Four strictly correlated electrons in a row of three Gaussian dots

On a continuous line, the density ρ is a sum of normalized peaks, with weights 1 for exp(−0.5x²), 1 for exp(−0.5(x − 2)²) and 2 for exp(−0.25(x − 5)²). Pairs at distance d repel with w = exp(−d/5)/d. V is the least mean repulsion of any plan, a joint distribution of the four positions with density ρ.

Bounds on the repulsion are rounded outwards (lower ones down, upper ones up), but the terms of a sum to the nearest. Gaps come from the printed numbers.

Let N(x) be the mean number to the left of x. For falling, convex w, Seidl's plan is optimal (Colombo, De Pascale and Di Marino): draw t uniformly from (0, 1), and put the electrons where N(x) = t, t + 1, t + 2 and t + 3. It keeps the count in every interval as steady as whole numbers allow. Here the electrons' territories meet at x = 0.99, 3.01 and 5.00.

To bound its energy, cut t into K equal slices. Since w is convex, a pair's mean repulsion in a slice is at least w at its mean distance (Jensen), and at most the chord of w there, drawn across all distances that the positions' ranges allow (w at the least, if they are unbounded). For K = 5, with the chords from unrounded positions:
t | ranges of the positions | mean positions | repulsion ≥ | ≤
0 to 0.2 | −∞ to −0.85, 0.99 to 1.39, 3.01 to 3.45, 5.00 to 5.36 | −1.40, 1.19, 3.23, 5.18 | 0.2300 + 0.0856 + 0.0408 + 0.3260 + 0.1128 + 0.3472 ≥ 1.142 | 1.383
0.2 to 0.4 | −0.85 to −0.28, 1.39 to 1.78, 3.45 to 3.88, 5.36 to 5.74 | −0.549, 1.588, 3.670, 5.547 | 0.3052 + 0.1019 + 0.0485 + 0.3167 + 0.1144 + 0.3660 ≥ 1.252 | 1.329
0.4 to 0.6 | −0.28 to 0.17, 1.78 to 2.17, 3.88 to 4.28, 5.74 to 6.19 | −0.05, 1.98, 4.09, 5.96 | 0.3282 + 0.1055 + 0.0500 + 0.3108 + 0.1133 + 0.3679 ≥ 1.275 | 1.349
0.6 to 0.8 | 0.17 to 0.58, 2.17 to 2.58, 4.28 to 4.65, 6.19 to 6.81 | 0.38, 2.37, 4.47, 6.48 | 0.3375 + 0.1079 + 0.0484 + 0.3129 + 0.1069 + 0.3328 ≥ 1.246 | 1.323
0.8 to 1 | 0.58 to 0.99, 2.58 to 3.01, 4.65 to 5.00, 6.81 to ∞ | 0.787, 2.790, 4.826, 7.482 | 0.3345 + 0.1104 + 0.0391 + 0.3269 + 0.0834 + 0.2213 ≥ 1.115 | 1.376

Averaging over the slices, with the last upper bound standing for V in gap/V:
K | V ≥ | V ≤ | gap/V | time
1 | 1.19 | no bound | – | 0.01 s
2 | 1.19 | 2.21 | 84% | 0.01 s
5 | 1.2060 | 1.3520 | 12% | 0.04 s
20 | 1.2100 | 1.2223 | 1.0% | 0.1 s
100 | 1.21062 | 1.21159 | 0.080% | 0.5 s
500 | 1.210677 | 1.210781 | 0.0086% | 3 s

The dual certificate is the Kantorovich potential u, whose slope at x is the leftward force from the other electrons when one is at x. With u(−∞) = 0, uncertified and from unrounded positions:
x | ρ | N(x) | the others | u′ | u
−2 | 0.054 | 0.023 | 1.0, 3.1, 5.0 | 0.14 | 0.29
−1 | 0.25 | 0.160 | 1.3, 3.4, 5.3 | 0.23 | 0.47
0 | 0.45 | 0.523 | 2.0, 4.1, 6.0 | 0.29 | 0.74
1 | 0.49 | 1.005 | −2.6, 3.0, 5.0 | 0.22 | 1.04
2 | 0.51 | 1.511 | 0.0, 4.1, 6.0 | 0.03 | 1.12
3 | 0.45 | 1.997 | 1.0, 5.0, 9.2 | 0.02 | 1.15
4 | 0.49 | 2.457 | −0.1, 1.9, 5.9 | 0.02 | 1.15
5 | 0.57 | 2.999 | 1.0, 3.0, 9.5 | −0.25 | 1.09
6 | 0.44 | 3.520 | 0.0, 2.0, 4.1 | −0.34 | 0.76
7 | 0.21 | 3.843 | 0.7, 2.7, 4.7 | −0.24 | 0.47
8 | 0.059 | 3.966 | 0.9, 2.9, 4.9 | −0.13 | 0.29

Moving the peaks, with their shapes fixed (K = 200):
centres | V ≥ | V ≤
0, 1, 2.5 | 2.37526 | 2.37583
0, 1.5, 3.75 | 1.67084 | 1.67129
0, 3, 7.5 | 0.74774 | 0.74803
0, 4, 10 | 0.54806 | 0.54831